A local average in the Blume–Capel model on the hyperoctagon lattice

The infinite hyperoctagon lattice has sites A, B, C and D in each cell (x,y,z). The bonds are A–B, A–C(1,0,0), A–D(0,0,−1), B–C, B–D, C–D(0,1,0) and their translates, where a bare letter means cell 0. Each site has a spin σ = +1, 0 or −1. The Boltzmann weight has a factor (2/3)^(σᵢσⱼ) for each bond. Bound ⟨σᵢ²⟩ on site D, averaged over the lattice's symmetries, in any periodic Gibbs state.

Bounds are rounded outwards (lower ones down, upper ones up), and the gaps between them come from the printed numbers.

Averaging over lattice symmetries and reversing all spins keeps a state Gibbs. In a Gibbs state any finite set of free sites has Boltzmann probabilities given its boundary (the Dobrushin–Lanford–Ruelle equations), but the boundary's distribution is unknown. So any quantity's average lies between its least and greatest conditional mean, and terms that average to zero by symmetry may be added to it first. The tables give these conditional means, with one boundary state for each distinct row of means, and in each ⟨X⟩ is the wanted average.

Let site 0 = A be free, with the boundary 1 = B, 2 = C(1,0,0), 3 = D(0,0,−1). Take X = σ₀² and Y = (σ₁² + σ₂² + σ₃²)/3. By symmetry ⟨X⟩ = ⟨Y⟩.
boundary | odds +:0:− | X | Y | X + (2/15)(X − Y)
+++ | 64:216:729 | 793/1009 | 1 | 3821/5045
++0 | 16:36:81 | 97/133 | 2/3 | 0.738
++− | 4:6:9 | 13/19 | 1 | 0.642
+00 | 4:6:9 | 13/19 | 1/3 | 0.731
+0− | 1:1:1 | 2/3 | 2/3 | 0.667
000 | 1:1:1 | 2/3 | 0 | 0.756
X is least at +0− and 000, so ⟨X⟩ ≥ 2/3. X + (2/15)(X − Y) is greatest at +++, so ⟨X⟩ ≤ 3821/5045.

Let sites 0 = A and 1 = B be free, with the boundary 2 = C(1,0,0), 3 = D(0,0,−1), 4 = C, 5 = D. Take X = (σ₀² + σ₁²)/2, Y = σ₀σ₁ and V = (σ₀σ₂ + σ₀σ₃ + σ₁σ₄ + σ₁σ₅)/4. By symmetry ⟨Y⟩ = ⟨V⟩.
boundary | X | Y | V | X − (1/17)(Y − V) | X − (4/17)(Y − V)
++++ | 0.71351 | 0.03929 | −0.39152 | 0.68817 | 0.612
+++0 | 0.703 | −52/749 | −0.256 | 0.692 | 0.659
+++− | 0.7098 | −0.1947 | −0.2479 | 0.707 | 0.697
++0− | 0.732 | −13/41 | −0.368 | 0.729 | 0.720
++−− | 0.7634 | −0.4200 | −0.5831 | 0.754 | 0.7250
+0+0 | 376/547 | −65/547 | −55/547 | 0.6885 | 0.692
+0+− | 244/355 | −13/71 | −19/284 | 0.694 | 0.715
+00− | 181/257 | −65/257 | −85/514 | 0.709 | 0.7249
+−+− | 19/28 | −5/28 | 0 | 0.689 | 0.721
X − (1/17)(Y − V) is least at ++++, so ⟨X⟩ ≥ 0.6881. X − (4/17)(Y − V) is greatest at ++−−, so ⟨X⟩ ≤ 0.7250.

Let sites 0 = A, 1 = B and 2 = C be free, with the boundary 3 = C(1,0,0), 4 = D(0,0,−1), 5 = D, 6 = A(−1,0,0), 7 = D(0,1,0). Take X = (σ₀² + σ₂²)/2, Y = (σ₀σ₁ + σ₁σ₂)/2, V = (σ₀σ₃ + σ₀σ₄ + σ₁σ₅ + σ₂σ₆ + σ₂σ₇)/5 and W = σ₅². By symmetry ⟨Y⟩ = ⟨V⟩ and ⟨X⟩ = ⟨W⟩.
boundary | X | Y | V | W | X − (6/47)(Y − V) − (1/99)(X − W) | X − (2/9)(Y − V)
+++++ | 0.733 | −0.130 | −0.376 | 1 | 0.704 | 0.678
++++0 | 0.710 | −0.126 | −0.243 | 1 | 0.698 | 0.684
++++− | 0.7024 | −0.1264 | −0.2052 | 1 | 0.6953 | 0.685
+++0− | 0.7115 | −0.1311 | −0.2739 | 1 | 0.696 | 0.680
+++−− | 0.733 | −0.139 | −0.429 | 1 | 0.699 | 0.669
++0++ | 0.7465 | −0.2581 | −0.4166 | 0 | 0.719 | 0.711
++0+0 | 0.722 | −0.225 | −0.264 | 0 | 0.710 | 0.713
++0+− | 0.7094 | −0.1900 | −0.1984 | 0 | 0.701 | 0.708
++00− | 0.7141 | −0.1587 | −0.2398 | 0 | 0.697 | 0.696
++0−− | 0.7333 | −0.1355 | −0.3759 | 0 | 0.6952 | 0.680
++−++ | 0.7586 | −0.3734 | −0.5505 | 1 | 0.738 | 0.7192
++−+0 | 0.732 | −0.319 | −0.383 | 1 | 0.727 | 0.718
++−+− | 0.716 | −0.256 | −0.296 | 1 | 0.714 | 0.707
++−0− | 0.7169 | −0.1927 | −0.3127 | 1 | 0.704 | 0.690
+0++0 | 0.690 | −95/697 | −0.114 | 1 | 0.696 | 0.695
+0++− | 0.6832 | −0.1524 | −0.0809 | 1 | 0.696 | 0.699
+0+0− | 0.694 | −0.172 | −0.154 | 1 | 0.699 | 0.698
+00+0 | 0.6982 | −0.2041 | −0.1140 | 0 | 0.703 | 0.718
+00+− | 0.687 | −0.184 | −0.054 | 0 | 0.697 | 0.716
+000− | 0.6937 | −0.1682 | −0.1001 | 0 | 0.6954 | 0.709
+0−+0 | 0.707 | −0.274 | −0.218 | 1 | 0.717 | 0.719
+0−+− | 0.692 | −0.223 | −0.134 | 1 | 0.706 | 0.712
+−++− | 0.679 | −0.186 | −0.054 | 1 | 0.699 | 0.708
+−0+− | 355/523 | −95/523 | 0 | 0 | 0.6951 | 0.719
X − (6/47)(Y − V) − (1/99)(X − W) is least at +−0+−, so ⟨X⟩ ≥ 0.6951. X − (2/9)(Y − V) is greatest at ++−++, so ⟨X⟩ ≤ 0.7192.

Using every such identity gives a linear program for the boundary states' probabilities. Each row below adds one set of free sites, which replaces any that it contains. Gaps are relative to |⟨σᵢ²⟩ − 2/3|, the distance from random states, which is 0.0373 at the last row's midpoint.
region added | unknowns | ⟨σᵢ²⟩ ≥ | ⟨σᵢ²⟩ ≤ | gap | time
each single site | 6 | 0.666 | 0.757 | 244% | <0.01 s
A, B | 17 | 0.688 | 0.725 | 99.2% | <0.01 s
A, B, C | 70 | 0.696 | 0.714 | 48% | 0.02 s
A, B, C, D | 76 | 0.698 | 0.714 | 43% | 0.03 s
A, B, A(1,0,0), B(1,0,0), C(1,0,0) | 650 | 0.698 | 0.710 | 32% | 4 s

In row 3, the range is [0.684, 0.743] from one region and its own symmetries alone, [0.690, 0.725] with identities between single sites and [0.696, 0.714] with those between pairs. With the weight (2/3)^(σᵢσⱼ) changed to w^(σᵢσⱼ), row 3 gives [0.793, 0.952] at w = 1/3, [0.735, 0.825] at w = 1/2, [0.676, 0.679] at w = 4/5 and [0.670, 0.671] at w = 7/8.